3 + 2 unequal charges on the sphere S² with the Yukawa repulsion exp(−2r)/r

5 classical particles lie on the unit sphere in ℝ³: 3 of kind A with charge q = 1 and 2 of kind B with charge q = 3. A pair at chord distance r has the energy qq′ times exp(−2r)/r. Enclose the lowest total energy E₀.

Bounds are rounded outwards (lower ones down, upper ones up). Unless stated otherwise, gaps come from the printed bounds.

Write exp(−2r)/r as f(t), with t = x·y = 1 − r²/2. The zonal polynomials of S² are P₁ = t, P₂ = (3t² − 1)/2, P₃ = (5t³ − 3t)/2, P₄ = (35t⁴ − 30t² + 3)/8, … By the addition theorem, Σ_ij z_i z_j P_k(t_ij) ≥ 0 for any weights z.

First take z = q. Then any h = Σ c_k P_k ≤ f with c₁, c₂, … ≥ 0 gives E₀ ≥ [81c₀ − 21h(1)]/2, as Σq = 9 and Σq² = 21. That is the Delsarte–Yudin problem for M = 27/7 ≈ 3.857 equal particles. If their low multipoles vanished, a particle's partners would have Σ t^j = M⟨t^j⟩ − 1, with the uniform average ⟨t^j⟩, that is −1, 0.2857, … The best h of degree m touches f at the nodes t of their Gauss or Radau rule, with weights w, and proves 10.5 Σ w f. The table uses the unrounded t and w.
m | t (w) | f(t) | lower bound
1 | −7/20 (2.86) | 0.02276 | 0.682

A single h touches f at the same t for all pairs, whatever their charges. Instead give pairs of the kinds a and b their own h_ab = c_ab + Σ G_k[a, b] P_k ≤ f. If the matrices G_k are positive semidefinite, each multipole term T_k = ½ Σ_ij q_i q_j G_k[a_i, a_j] P_k(t_ij) is nonnegative, and E is a constant plus Σ_pairs qq′(f − h_ab) + Σ T_k. A certificate of degree 2, checked in interval arithmetic, is
h_AA = 0.06469 + 0.1091 P₁ + 0.0535 P₂
h_AB = 0.05062 + 0.0624 P₁ + 0.0205 P₂
h_BB = 0.03669 + 0.0357 P₁ + 0.0079 P₂
The G_k pass an exact positivity test, with determinants 1.1×10⁻⁶, 2.4×10⁻⁶. The constant is qq′c_ab for each pair, less ½q² Σ_k G_k[a, a] for each particle:
E₀ ≥ 3 × 0.06469 + 18 × 0.05062 + 9 × 0.03669 − 1.5 × 0.1626 − 9 × 0.0436 = 0.79914.

Semidefinite programs give the best certificates. The middle columns are the dual optimum's nearest shell with at least 0.05 partners, as t (partners), and are uncertified.
degree | A around A | A around B | B around B | lower bound | seconds
1 | −0.033 (2) | −0.268 (3) | −0.54 (1) | 0.7391 | 0.05
2 | 0.208 (1.38) | −0.194 (3) | −0.661 (1) | 0.7998 | 0.1
3 | 0.175 (1.54) | −0.186 (2.82) | −0.587 (1) | 0.8013 | 0.1
6 | 0.175 (1.54) | −0.186 (2.82) | −0.587 (1) | 0.8013 | 0.1
12 | 0.198 (1.51) | −0.194 (2.83) | −0.582 (1) | 0.8024 | 0.3

The best of 800 numerical descents (point group C2v) has its nearest pairs in these ranges (up to four in a row).
pairs | t (partners) | energy of all such pairs
A around A | 0.24 (1.33), −0.88 (0.67) | 0.1489
A around B | −0.11 (2), −0.45 (1) | 0.5285
B around B | −0.6 (1) | 0.1401
So 0.8024 ≤ E₀ ≤ 0.8175. Relative to the upper bound, the gap is 17% with a single h of degree 1, and with matrices 9.6% at degree 1, 2.2% at 2, 2.0% at 3, 2.0% at 6 and 1.8% at 12.

From unrounded values, the last gap comes from f − h on AB pairs (36%), T₇ (31%), f − h on AA pairs (17%), T₂ (15%) and other terms, each no larger (1% in all).